Ising model on the hexagonal diamond lattice, with J₁, J₁′, J₂′, J₃ and J₄

The infinite hexagonal diamond lattice has sites (1,0,−1), (0,0,0), (0,0,3), (1,0,4), repeated with periods (1,1,0), (−1,2,0) and (0,0,8), with metric R² = 8x² + 8xy + 8y² + z². Each site has a spin σ = ±1, and H = Σ J σᵢσⱼ, counting each pair once, with couplings labelled by symmetry class.

class | R² | example | pairs per site
1 | 9 | (1,0,−1) to (0,0,0), Δz = ±1 | 3/2
1′ | 9 | (0,0,0) to (0,0,3), Δz = ±3 | 1/2
2′ | 24 | (0,0,0) to (1,0,4), Δz = ±4 | 3
3 | 25 | (0,0,−5) to (0,0,0) | 1/2
4 | 33 | (0,0,0) to (1,1,3), Δz = ±3 | 3

Bound the ground-state energy per site, E₀, for (J₁, J₁′, J₂′, J₃, J₄) = (8, 9, 3, −4, 3), (3, −2, 1, −2, 2), (−8, −2, 3, 4, −5) and (4, −1, 1, 1, 2).

With spatial averages C = ⟨σᵢσⱼ⟩, the energy per site is E = (3/2)J₁C₁ + (1/2)J₁′C₁′ + 3J₂′C₂′ + (1/2)J₃C₃ + 3J₄C₄. An inequality that holds in every state of a small cluster can be averaged over all the cluster's symmetry images. That makes it a linear constraint on these moments in any configuration, periodic or not. Below, a, b, c, … are the values on a cluster's sites, in order, and brackets give the classes of their pairs. Each step adds a constraint that the last optimum violates, and minimizes E again. The steps were picked from a wider search, with the final certificate known.

For (8, 9, 3, −4, 3), E = 12C₁ + (9/2)C₁′ + 9C₂′ − 2C₃ + 9C₄. Term by term, E ≥ −73/2 at the moments (C₁, C₁′, C₂′, C₃, C₄) = (−1, −1, −1, 1, −1).
On the right triangle a (1,0,−1), b (0,0,0), c (1,1,3) [ab in class 1; ac in 2′; bc in 4], ⟨(a+b+c)²⟩ = 3 + 2C₁ + 2C₂′ + 2C₄ ≥ 1, as the sum is odd, so L₁ = 1 + C₁ + C₂′ + C₄ ≥ 0. It was −2 at the last optimum; now linear programming gives E ≥ −37/2 at (−1, −1, −1, 1, 1).
On the triangle a (1,0,−1), b (0,0,0), c (0,0,3) [ab in 1; bc in 1′; ac in 2′], (a+b+c)² ≥ 1 gives L₂ = 1 + C₁ + C₁′ + C₂′ ≥ 0. It was −2, but (−1, −1, 1, 1, −1) still reaches −37/2.
On (1,0,−1), (0,0,0), (1,0,4) [ab in 1; bc in 2′; ac in 3], (a+b−c)² ≥ 1 gives L₃ = 1 + C₁ − C₂′ − C₃ ≥ 0. It was −2; now E ≥ −31/2 at (0, −1, 0, 1, −1).
The certificate is E + 31/2 = 9L₁ + (3/2)L₂ + (3/2)L₃ + 3(1 + C₁′) + (1/2)(1 − C₃), in which no term is negative. From above, a search of periodic cells suggests σ = −1 only where z ≡ 0, 4, 11, 15 mod 16 (8-site cell). Per cell 6 of 12, 4 of 4, 12 of 24, 0 of 4 and 24 of 24 pairs are antiparallel, which matches the optimum, so E₀ = −31/2.
Relative to the ordering energy (a uniformly random configuration’s energy minus this one’s), 31/2, the gap went 135%, 19%, 19%, 0, and dropping one constraint reopens it to 77% (L₁), 19% (L₂) or 19% (L₃). For general couplings the multipliers are 3J₄ on L₁, (3J₁ + 6J₂′ − 12J₄)/4 on L₂, (3J₁ − 6J₂′)/4 on L₃, (2J₁′ + 12J₄ − 3J₁ − 6J₂′)/4 on (1 + C₁′) and (6J₂′ − 3J₁ − 2J₃)/4 on (1 − C₃). Varying J₂′ alone, the proof holds for 8/3 ≤ J₂′ ≤ 4. Below 8/3 the structure is beaten by σ = −1 only where z ≡ 1 mod 2 (4-site cell), with moments (−1, −1, 1, −1, −1).

For (3, −2, 1, −2, 2), E = (9/2)C₁ − C₁′ + 3C₂′ − C₃ + 6C₄. With L₁ to L₃, E ≥ −8 at (0, 1, 0, 1, −1).
On the tetrahedron a (0,0,0), b (0,0,3), c (−1,2,0), d (1,1,3) [ab in 1′; bc, cd, da in 4], one of a = b, b ≠ c, c ≠ d, d ≠ a must fail. Their failure rates obey (1 − C₁′)/2 + 3(1 + C₄)/2 ≥ 1, or L₄ = 2 − C₁′ + 3C₄ ≥ 0. It was −2; now E ≥ −13/2 at (−1/3, 1, −1/3, 1, −1/3).
The certificate is E + 13/2 = (15/4)L₁ + (3/4)L₃ + (3/4)L₄ + (1/4)(1 − C₁′) + (1/4)(1 − C₃). Take σ = −1 only where x + y ≡ 0 mod 2 (8-site cell). Per cell 8 of 12, 0 of 4, 16 of 24, 0 of 4 and 16 of 24 pairs are antiparallel, which matches the optimum, so E₀ = −13/2.
Relative to the ordering energy, 13/2, the gap went 23%, 0, and dropping one constraint reopens it to 77% (L₁), 15% (L₃) or 23% (L₄). The simpler choice of σ = −1 only where z ≡ 1 mod 2 (4-site cell) has moments (−1, −1, 1, −1, −1), so the certificate's nonzero terms are 1 − C₁′ = 2 and 1 − C₃ = 2, and it lies (1/4)·2 + (1/4)·2 = 1 above the lower bound.

For (−8, −2, 3, 4, −5), E = −12C₁ − C₁′ + 9C₂′ + 2C₃ − 15C₄. With L₁ to L₄, E ≥ −39 at (1, 1, −1, −1, 1).
On the sites of L₁, (a−b+c)² ≥ 1 gives L₅ = 1 − C₁ + C₂′ − C₄ ≥ 0. It was −2; now E ≥ −21 at (1, 1, 1, −1, 1).
On the sites of L₃, (a−b+c)² ≥ 1 gives L₆ = 1 − C₁ − C₂′ + C₃ ≥ 0. It was −2; now E ≥ −18 at (0, 1, 0, −1, 1).
The certificate is E + 18 = (21/2)L₅ + (3/2)L₆ + (1 − C₁′) + (1/2)(1 + C₃) + (9/2)(1 − C₄). Take σ = −1 only where z ≡ 0, 3, 12, 15 mod 16 (8-site cell). Per cell 6 of 12, 0 of 4, 12 of 24, 4 of 4 and 0 of 24 pairs are antiparallel, which matches the optimum, so E₀ = −18.
Relative to the ordering energy, 18, the gap went 117%, 17%, 0, and dropping one constraint reopens it to 117% (L₅) or 17% (L₆). As C₂′ = (1/2)L₅ − (1/2)L₆ + (1/2)(1 + C₃) − (1/2)(1 − C₄), any configuration within ε of E₀ has −(1/3)ε ≤ C₂′ ≤ ε.

For (4, −1, 1, 1, 2), E = 6C₁ − (1/2)C₁′ + 3C₂′ + (1/2)C₃ + 6C₄. With L₁ to L₆, E ≥ −9 at (−1, −1, 1, −1, −1).
The certificate is E + 9 = 3L₁ + (1/2)L₄ + 3(1 + C₁) + (1/2)(1 + C₃) + (3/2)(1 + C₄). Take σ = −1 only where z ≡ 1 mod 2 (4-site cell). Per cell 6 of 6, 2 of 2, 0 of 12, 2 of 2 and 12 of 12 pairs are antiparallel, which matches the optimum, so E₀ = −9.
Relative to the ordering energy, 9, dropping one constraint reopens the gap to 33% (L₁) or 11% (L₄). For general couplings the multipliers are 3J₂′ on L₁, −J₁′/2 on L₄, (3J₁ − 6J₂′)/2 on (1 + C₁), J₃/2 on (1 + C₃) and (3J₁′ − 6J₂′ + 6J₄)/2 on (1 + C₄). Varying J₁′ alone, the proof holds for −2 ≤ J₁′ ≤ 0.

The searches whose results were kept took 0.8 s.